Exactly solvable pieces for the spin-2 Heisenberg model on a partly diamond-decorated martini lattice, J = (1, 1, 2/3)

Spins 2 sit on the infinite martini lattice with each bond of one kind replaced by a bonded pair of sites, each joined to both its ends. Its 2D cell has ten sites (A1 to A3, B1 to B6, C), and C(0,−1) is C shifted by (0,−1) cells. Each cell's 18 bonds form three symmetry classes:
class 1, J₁ = 1: A1–B1, A1–B2, A1–B4, A1–B6, A2–B1, A2–B3, A2–B5, A2–B6, A3–B2, A3–B3, A3–B4, A3–B5 (making 9-site groups)
class 2, J₂ = 1: B1–B6, B2–B4, B3–B5 (making dimers)
class 3, J₃ = 2/3: A1–C(0,−1), A2–C, A3–C(−1,0) (original bonds, making three-arm stars)
H = Σ J Sᵢ·Sⱼ counts each bond once, with ħ = 1. Bound the ground-state energy per site, e.

Decimal bounds are rounded outwards (lower ones down, upper ones up). Gaps and percentages come from the printed numbers.

Let cₖ be the mean of ⟨S·S⟩ over class k. The classes have 6/5, 3/10 and 3/10 bonds per site, so e = (6/5)c₁ + (3/10)c₂ + (1/5)c₃. An operator inequality on a small piece, averaged over its symmetry copies, constrains c₁, c₂ and c₃ in any state. Minimizing e under such constraints gives a lower bound. A piece's sites are numbered as listed, and a sum of spins shares its letter with its quantum number.

Single bonds allow −6 ≤ c₁, c₂, c₃ ≤ 4, so e ≥ −51/5, with the optimum c = (−6, −6, −6).

Stars.
(a) On the three-arm star {C, A2, A1(0,1), A3(1,0)}, K = S₂+S₃+S₄ and T = S₁+K give S₁·K = (1/2)T(T+1) − (1/2)K(K+1) − 3, with minimum −14 at (K, T) = (6, 4) (next −12 at (5, 3), then −10 at (4, 2)). Its three bonds of class 3 give 3c₃ ≥ −14, which the last optimum's −18 violates.
(b) The three-arm star {B1, A1, A2, B6} has the levels of (a). Its bonds 1–2, 1–3 (class 1) and 1–4 (class 2) give 2c₁ + c₂ ≥ −14, which the last optimum's −18 violates.
(c) On the five-arm star {A1, B1, B2, B4, B6, C(0,−1)}, K = S₂+…+S₆ and T = S₁+K give S₁·K = (1/2)T(T+1) − (1/2)K(K+1) − 3, with minimum −22 at (K, T) = (10, 8) (next −20 at (9, 7), then −18 at (8, 6)). Its bonds 1–2, 1–3, 1–4, 1–5 (class 1) and 1–6 (class 3) give 4c₁ + c₃ ≥ −22, which the last optimum's −30 violates.
By (a), (b) and (c), e = (1/60)(3c₃) + (3/10)(2c₁ + c₂) + (3/20)(4c₁ + c₃) ≥ −7/30 − 21/5 − 33/10 = −116/15, now at c = (−13/3, −16/3, −14/3).

Simplices.
(d) On the triangle {A2, B1, B6}, T = S₁+S₂+S₃ gives S₁·S₂ + S₁·S₃ + S₂·S₃ = (1/2)T(T+1) − 9, with minimum −9 at T = 0 (next −8 at 1, then −6 at 2). Its bonds 1–2, 1–3 (class 1) and 2–3 (class 2) give 2c₁ + c₂ ≥ −9, which the last optimum's −14 violates.
By (a), (c) and (d), e = (1/60)(3c₃) + (3/20)(4c₁ + c₃) + (3/10)(2c₁ + c₂) ≥ −7/30 − 33/10 − 27/10 = −187/30, now at c = (−13/3, −1/3, −14/3).

Complete multipartite pieces gain nothing, as c = (−13/3, −1/3, −14/3) still satisfies the one inequality kept for these pieces: 4c₁ ≥ −20, from equal weights on the square {A1, A2, B1, B6} (opposite corners first).

Pieces with weighted inner bonds.
(e) On the bow tie {A1, B1, B6, B2, B4}, K = S₂+S₃, L = S₄+S₅, M = K+L and T = S₁+M give 2S₁·M + S₄·S₅ + S₂·S₃ = T(T+1) − M(M+1) + (1/2)L(L+1) + (1/2)K(K+1) − 18, with minimum −28 at (K, L, M, T) = (3, 3, 6, 4), (3, 4, 7, 5) and (4, 4, 8, 6) (next −27 at (2, 3, 5, 3) and (2, 4, 6, 4)), up to swapping like groups of sites. Its bonds 1–2, 1–3, 1–4, 1–5 (class 1) and 2–3, 4–5 (class 2), counted with their weights, give 8c₁ + 2c₂ ≥ −28, which the last optimum's −106/3 violates.
(f) On the 6-site piece {A1, C(0,−1), B1, B6, B2, B4}, K = S₃+S₄, L = S₅+S₆, M = S₂+K+L and T = S₁+M give 2S₁·M + S₅·S₆ + S₃·S₄ = T(T+1) − M(M+1) + (1/2)L(L+1) + (1/2)K(K+1) − 18, with minimum −36 at (K, L, M, T) = (3, 3, 8, 6), (3, 4, 9, 7) and (4, 4, 10, 8) (next −35 at (2, 3, 7, 5) and (2, 4, 8, 6)), up to swapping like groups of sites. Its bonds 1–3, 1–4, 1–5, 1–6 (class 1), 3–4, 5–6 (class 2) and 1–2 (class 3), counted with their weights, give 8c₁ + 2c₂ + 2c₃ ≥ −36, which the last optimum's −134/3 violates.
By (e) and (f), e = (1/20)(8c₁ + 2c₂) + (1/10)(8c₁ + 2c₂ + 2c₃) ≥ −7/5 − 18/5 = −5, now at c = (−9/2, 4, −4).

Trial states give upper bounds.
Put B1, B2, B3, B4, B5, B6 and C down and A1, A2 and A3 up in every cell. Then 12 of 12, 0 of 3 and 3 of 3 bonds are antiparallel, so c = (−4, 4, −4) and e ≤ −22/5 = −4.4.
On each antiparallel bond, with i up and j down, now apply exp(−2iθ SˣᵢSʸⱼ), and write s = sin θ, u = cos θ. These gates commute, and a partner of spin S shortens a site's mean spin by u^(2S). Summing 2S over a site's partners gives m = 20 (A1, A2, A3), 8 (B1, B2, B3, B4, B5, B6) and 12 (C). With g = uᵐ⁻¹, a gated bond's ⟨S·S⟩ is multiplied by gᵢgⱼ + s(gᵢ + gⱼ), and any other's by u^(2S) for each partner that its ends don't share:
  c₁ = −4u²⁶ − 4su⁷ − 4su¹⁹
  c₂ = 4
  c₃ = −4u³⁰ − 4su¹¹ − 4su¹⁹
At s = 0.07, c ≈ (−4.2950, 4, −4.2556) and e ≤ −4.8051.

Each row keeps the pieces above it, except in the last column. Gaps run from the exact fractions above to the −4.8051 of the gated state, relative to its magnitude.
pieces added | inequalities kept for these pieces (the strongest for each left side) | e ≥ | gap | e ≥ from these and single bonds
single bonds | 6 | −10.2000 | 112% | −10.2000
stars | 8 | −7.7334 | 61% | −7.7334
simplices | 1 | −6.2334 | 30% | −7.5000
complete multipartite pieces | 1 | −6.2334 | 30% | −9.0000
pieces with weighted inner bonds | 57 | −5.0000 | 4.1% | −5.0000
The last column also rests on:
  for simplices, e = (3/5)c₁ + (1/5)c₃ + (3/10)(2c₁ + c₂) ≥ −18/5 − 6/5 − 27/10 = −15/2
  for complete multipartite pieces, e = (3/10)c₂ + (1/5)c₃ + (3/10)(4c₁) ≥ −9/5 − 6/5 − 6 = −9
Of the inequalities kept in all rows together, 60 aren't printed above, as no bound in the table needs them.

So −5.0000 ≤ e ≤ −4.8051. The gated state leaves slack 1.6400 in (e) and 1.1288 in (f). Multiplied by 1/20 and 1/10, that is 42% and 58% of the gap of 0.1949. With e ≤ −4.8051, single bonds and the lettered inequalities force −4.500 ≤ c₁ ≤ −1.952; c₂ ≥ −5.095; −4.667 ≤ c₃ ≤ −3.025.

Varying J₂ alone also uses:
  8c₁ + 5c₂ ≥ −35, from weights 5 (3–4) and 2 (1–3, 1–4, 2–3, 2–4) on the braced square {A1, A2, B1, B6}
  12c₁ + 4c₂ ≥ −42, from weights 3 (1–2, 1–3, 1–4, 1–5) and 2 (2–3, 4–5) on the bow tie {A1, B1, B6, B2, B4}
  4c₁ + 2c₂ + c₃ ≥ −20, from weights 1 (1–2, 1–3, 1–4, 1–5, 1–6, 3–4, 5–6) on the 6-site piece {A1, C(0,−1), B1, B6, B2, B4}
  12c₁ + 4c₂ + 3c₃ ≥ −54, from weights 3 (1–2, 1–3, 1–4, 1–5, 1–6) and 2 (3–4, 5–6) on the 6-site piece {A1, C(0,−1), B1, B6, B2, B4}
The bound is then a broken line:
J₂ | optimal c | e ≥
0 to 1 | (−9/2, 4, −4) | −31/5 + (6/5)J₂
1 to 4/3 | (−7/2, 0, −4) | −5
4/3 to 2 | (−5/2, −3, −4) | −19/5 − (9/10)J₂